An exciton moving across a magnetic field

An electron and a hole with mass ratio m_h/m_e = 1 have pseudomomentum K = 2 across a field B = 0.5, which puts their guiding centres K/B = 4 apart. In units with reduced mass and Coulomb coupling 1, their relative motion has H = ½p² + 0.03125(x − 4)² + 0.03125y² − 1/r. Enclose E, the lowest level with even parity under y → −y and odd parity under z → −z, in the 3D continuum.

Bounds, including intermediate ones, are rounded outwards (lower ones down, upper ones up). Gaps and percentages come from the printed numbers.

Expanded, H = H₀ − 1/r with H₀ = ½p² + 0.03125ρ² − 0.25x + 0.5, where ρ² = x² + y². Its normal modes have Ω = 0.25 along x; Ω = 0.25 along y, and motion along z is free. So its spectrum in the sector starts at E₀ = 0.25.

Dropping the harmonic terms leaves the Coulomb level n = 2, so E ≥ −1/8. Giving 0.36p² to the attraction puts its level n = 2 at −0.125/0.72. Then H₀ − 0.36p² starts at 0.25·√0.28 ≥ 0.1322. Together, E ≥ −0.0415. From above, the trial function r e^(−λr) with nℓ, abs(m) = 2p, 0 has ⟨H⟩ = 0.5λ² − 0.5λ + 0.5 + 0.09375/λ², and λ = 0.83 gives E ≤ 0.5656.

To prove E ≥ ε, show that H − ε has no negative eigenvalue. For a share t of the kinetic energy, write H − ε = [t(p² + λ²)/2 − 1/r] + W. The bracket is diagonal in the Sturmians, which are Coulomb functions with the common exponent λ and ⟨1/r⟩ = 1. Its entries are tλn − 1, with n = radial nodes + ℓ + 1, so only the first few are negative. If W ≥ 0, then W ≥ WP(PWP)⁻¹PW for any projector P (Aronszajn), and with P on a few Sturmians that leaves a finite matrix. For one function φ, with w = ⟨s, Wφ⟩ on each Sturmian s, the determinant changes sign, so that one negative eigenvalue is lifted, if ⟨φ, Wφ⟩ + Σw²/(tλn − 1) < 0. Sturmians left out of a table have w = 0.

Take t = 0.5, λ = 0.8 and ε = 0.01. Then H₀ − 0.25p² starts at 0.25·√0.5 ≥ 0.17677. That is at least ε + tλ²/2 = 0.17, so W ≥ 0. For the single Sturmian φ with nℓ, abs(m) = 2p, 0,
  Wφ = [0.8/r + 0.17 + 0.03125ρ² − 0.25x]φ.
The table has each operator's element between s and φ at λ = 1. By scaling, w is their sum with the weights 0.17/0.8 = 0.2125, 0.03125/0.8³ ≈ 0.061035 and −0.25/0.8² ≈ −0.39063, plus 0.8 for s = φ.
s (nℓ, abs(m)) | overlap | ρ² | x | w | tλn − 1 | w²/(tλn − 1)
2p, 0 | 2 | 6 | 0 | 1.591 | −0.2 | −12.66
3p, 0 | −1 | −9 | 0 | −0.7618 | 0.2 | 2.902
3d, 1 | 0 | 0 | −3 | 1.172 | 0.2 | 6.868
4p, 0 | 0 | 9√10/5 | 0 | 0.3474 | 0.6 | 0.2011
4d, 1 | 0 | 0 | √6/2 | −0.4784 | 0.6 | 0.3814
4f, 0 | 0 | −12√10/5 | 0 | −0.4632 | 0.6 | 0.3576
5p, 0 | 0 | −3√5/5 | 0 | −0.08189 | 1 | 0.0067
5f, 0 | 0 | 6√5/5 | 0 | 0.1638 | 1 | 0.02683
The last column and ⟨φ, Wφ⟩ = 1.591 add up to −0.33 < 0. That lifts the bracket's only negative entry, so E ≥ 0.01.

Now P takes all Sturmians with n ≤ N. The upper bound is Rayleigh–Ritz's in the same shells, with its own λ, and both are checked in interval arithmetic.
N | functions | λ | t | lower | upper | gap/binding | seconds, given λ
2 | 1 | 0.85 | 0.46 | 0.01 | 0.57 | 4.4 | 0.01
3 | 3 | 0.9 | 0.34 | 0.065 | 0.29 | 1.8 | 0.01
4 | 7 | 0.8 | 0.36 | 0.084 | 0.191 | 0.83 | 0.01
6 | 22 | 1 | 0.23 | 0.104 | 0.142 | 0.30 | 0.02
8 | 50 | 1 | 0.216 | 0.1132 | 0.1276 | 0.11 | 0.04
11 | 125 | 1.2 | 0.15 | 0.1189 | 0.12247 | 0.028 | 0.06
15 | 308 | 1.2 | 0.15 | 0.12120 | 0.12164 | 0.0034 | 0.3
18 | 525 | 1.5 | 0.1 | 0.121477 | 0.121567 | 7.0e-4 | 1
The binding energy obeys 0.128433 ≤ E₀ − E ≤ 0.128523, and relative gaps use its lower end. The earlier lower bounds fall short of the best upper one by 192% (free atom), 127% (shared kinetic energy) and 87% (one-function projection).

Keeping only the lowest angular momenta, at N = 15 and the same λ, with t searched afresh:
max ℓ | its weight in ψ at N = 18 (uncertified) | lower | upper
1 | 0.3239 | 0.00 | 0.56
2 | 0.3865 | 0.053 | 0.28
3 | 0.1466 | 0.079 | 0.179
4 | 0.0748 | 0.096 | 0.151
5 | 0.0382 | 0.105 | 0.136

The best Ritz function's moments (uncertified), with the first trial's in brackets, are ⟨1/r⟩ ≈ 0.181 (0.415), ⟨x²⟩ ≈ 15.3 (2.18), ⟨y²⟩ ≈ 1.91 (2.18), ⟨z²⟩ ≈ 26.0 (6.53) and ⟨x⟩ ≈ 3.63 (0).

Other levels, bounded the same way:
sector | level | lower | upper | level − E ≥ | ≤
even in y, even in z | 1 | −0.05482 | −0.05481 | −0.17639 | −0.17628
odd in y, even in z | 1 | 0.30198 | 0.30202 | 0.18041 | 0.18055
odd in y, odd in z | 1 | 0.3820 | 0.3837 | 0.2604 | 0.2623

Varying K/B, which leaves E₀ the same:
K/B | binding at least | at most
0.4 | 0.22305 | 0.22307
2.4 | 0.17461 | 0.17466
4 | 0.12843 | 0.12853
5.2 | 0.1055 | 0.1073